Energy bounds for the spin-½ XX chain with bonds from the substitution A → AB, B → BAAA

An infinite chain has spins Sₙ of length ½ (ħ = 1). A bond of type A adds SˣₙSˣₙ₊₁ + SʸₙSʸₙ₊₁ to H, and one of type B adds 0.75 (SˣₙSˣₙ₊₁ + SʸₙSʸₙ₊₁). The letters are those of the infinite word that A → AB, B → BAAA generates. Bound the ground-state energy per site, e.

Bounds are rounded outwards (lower ones down, upper ones up). Gaps come from the printed bounds.

The word begins ABBAAABAAAABABABBAAAABAB. The letter counts transform by [[1, 3], [1, 1]], with leading eigenvalue 1 + √3, so A and B have frequencies (3 − √3)/2 and (−1 + √3)/2. Counting longer words in the substituted ones gives theirs likewise. Share each term equally among the windows of three spins that hold it. H is the sum of the windows' operators, so e is at least the mean of their lowest levels.

bonds | frequency | operator | lowest level
AA | (−1 + √3)/2 | 0.5 (Sˣ₁Sˣ₂ + Sʸ₁Sʸ₂) + 0.5 (Sˣ₂Sˣ₃ + Sʸ₂Sʸ₃) | −√2/4 ≈ −0.35355
AB | 2 − √3 | 0.5 (Sˣ₁Sˣ₂ + Sʸ₁Sʸ₂) + 0.375 (Sˣ₂Sˣ₃ + Sʸ₂Sʸ₃) | −0.3125
BA | 2 − √3 | 0.375 (Sˣ₁Sˣ₂ + Sʸ₁Sʸ₂) + 0.5 (Sˣ₂Sˣ₃ + Sʸ₂Sʸ₃) | −0.3125
BB | (−5 + 3√3)/2 | 0.375 (Sˣ₁Sˣ₂ + Sʸ₁Sʸ₂) + 0.375 (Sˣ₂Sˣ₃ + Sʸ₂Sʸ₃) | −3√2/16 ≈ −0.26517

So e ≥ −0.3229.

On five spins equal shares give −0.3120. Shares may depend on the word, if they still add up along the chain. These optimized and rounded ones do better:

bonds | frequency | operator | lowest level
AAAA | (−5 + 3√3)/2 | 0.15 (Sˣ₁Sˣ₂ + Sʸ₁Sʸ₂) + 0.35 (Sˣ₂Sˣ₃ + Sʸ₂Sʸ₃) + 0.3 (Sˣ₃Sˣ₄ + Sʸ₃Sʸ₄) + 0.2 (Sˣ₄Sˣ₅ + Sʸ₄Sʸ₅) | −0.3361
AAAB | (2 − √3)/2 | 0.15 (Sˣ₁Sˣ₂ + Sʸ₁Sʸ₂) + 0.35 (Sˣ₂Sˣ₃ + Sʸ₂Sʸ₃) + 0.4 (Sˣ₃Sˣ₄ + Sʸ₃Sʸ₄) + 0.15 (Sˣ₄Sˣ₅ + Sʸ₄Sʸ₅) | −(3 + √122)/40 ≈ −0.3511
AABA | (9 − 5√3)/4 | 0.15 (Sˣ₁Sˣ₂ + Sʸ₁Sʸ₂) + 0.25 (Sˣ₂Sˣ₃ + Sʸ₂Sʸ₃) + 0.2 (Sˣ₃Sˣ₄ + Sʸ₃Sʸ₄) + 0.15 (Sˣ₄Sˣ₅ + Sʸ₄Sʸ₅) | −(3 + 5√2)/40 ≈ −0.2518
AABB | (−5 + 3√3)/4 | 0.15 (Sˣ₁Sˣ₂ + Sʸ₁Sʸ₂) + 0.25 (Sˣ₂Sˣ₃ + Sʸ₂Sʸ₃) + 0.3 (Sˣ₃Sˣ₄ + Sʸ₃Sʸ₄) + 0.1 (Sˣ₄Sˣ₅ + Sʸ₄Sʸ₅) | −0.2703
ABAA | (7 − 4√3)/2 | 0.15 (Sˣ₁Sˣ₂ + Sʸ₁Sʸ₂) + 0.2 (Sˣ₂Sˣ₃ + Sʸ₂Sʸ₃) + 0.25 (Sˣ₃Sˣ₄ + Sʸ₃Sʸ₄) + 0.1 (Sˣ₄Sˣ₅ + Sʸ₄Sʸ₅) | −0.2372
ABAB | (2 − √3)/2 | 0.15 (Sˣ₁Sˣ₂ + Sʸ₁Sʸ₂) + 0.25 (Sˣ₂Sˣ₃ + Sʸ₂Sʸ₃) + 0.35 (Sˣ₃Sˣ₄ + Sʸ₃Sʸ₄) + 0.15 (Sˣ₄Sˣ₅ + Sʸ₄Sʸ₅) | −(3 + √83)/40 ≈ −0.3028
ABBA | (−5 + 3√3)/2 | 0.15 (Sˣ₁Sˣ₂ + Sʸ₁Sʸ₂) + 0.2 (Sˣ₂Sˣ₃ + Sʸ₂Sʸ₃) + 0.25 (Sˣ₃Sˣ₄ + Sʸ₃Sʸ₄) + 0.15 (Sˣ₄Sˣ₅ + Sʸ₄Sʸ₅) | −(3 + 5√2)/40 ≈ −0.2518
BAAA | (2 − √3)/2 | 0.2 (Sˣ₁Sˣ₂ + Sʸ₁Sʸ₂) + 0.45 (Sˣ₂Sˣ₃ + Sʸ₂Sʸ₃) + 0.4 (Sˣ₃Sˣ₄ + Sʸ₃Sʸ₄) + 0.2 (Sˣ₄Sˣ₅ + Sʸ₄Sʸ₅) | −(4 + √161)/40 ≈ −0.4172
BABA | (9 − 5√3)/4 | 0.15 (Sˣ₁Sˣ₂ + Sʸ₁Sʸ₂) + 0.35 (Sˣ₂Sˣ₃ + Sʸ₂Sʸ₃) + 0.2 (Sˣ₃Sˣ₄ + Sʸ₃Sʸ₄) + 0.15 (Sˣ₄Sˣ₅ + Sʸ₄Sʸ₅) | −(3 + √74)/40 ≈ −0.2901
BABB | (−5 + 3√3)/4 | 0.15 (Sˣ₁Sˣ₂ + Sʸ₁Sʸ₂) + 0.35 (Sˣ₂Sˣ₃ + Sʸ₂Sʸ₃) + 0.3 (Sˣ₃Sˣ₄ + Sʸ₃Sʸ₄) + 0.1 (Sˣ₄Sˣ₅ + Sʸ₄Sʸ₅) | −0.3012
BBAA | (−5 + 3√3)/2 | 0.1 (Sˣ₁Sˣ₂ + Sʸ₁Sʸ₂) + 0.2 (Sˣ₂Sˣ₃ + Sʸ₂Sʸ₃) + 0.25 (Sˣ₃Sˣ₄ + Sʸ₃Sʸ₄) + 0.1 (Sˣ₄Sˣ₅ + Sʸ₄Sʸ₅) | −(2 + 3√5)/40 ≈ −0.2177

So e ≥ −0.3051.

From above, cut the chain into blocks in symmetrized ground states, so that cut bonds average to zero. For example, open blocks have ground energies −0.500 for A, −0.375 for B, −1.118 for AAA, −1.008 for AAB, −1.068 for ABA, −0.952 for ABB and −0.901 for BAB. Optimized cuts give e ≤ −0.233 for blocks of up to 2 spins, −0.258 for 4, −0.270 for 6, −0.274 for 8, −0.278 for 10, −0.281 for 12 and −0.282 for 14. With up to six, the main blocks are BAAAA (44% of the spins), ABABA (12%) and AAABA (11%). After 7 substitutions A and B become blocks of 896 and 1552 spins that tile the chain with the frequencies of A and B. On them, matrix-product states of bond dimension 16 have energies of at most −260.81 and −451.71, so the mean energy over the mean length gives e ≤ −0.291.

In the optimized lower bounds below, each window may pass to the next any operator on their common spins, which can beat the shares printed above. A gap is the distance to −0.291, as a fraction of |e| ≈ 0.291.

spins | words | equal shares | gap | optimized | gap | time
3 | 4 | −0.3229 | 11% | −0.3229 | 11% | 0.09 s
4 | 7 | −0.340 | 17% | −0.3223 | 11% | 0.4 s
5 | 11 | −0.3120 | 7.2% | −0.305 | 4.8% | 1 s
6 | 15 | −0.319 | 9.6% | −0.305 | 4.8% | 4 s

Hence −0.305 ≤ e ≤ −0.291. The lower bound comes from the optimized windows of five spins in this table, by a separate certificate that is not printed.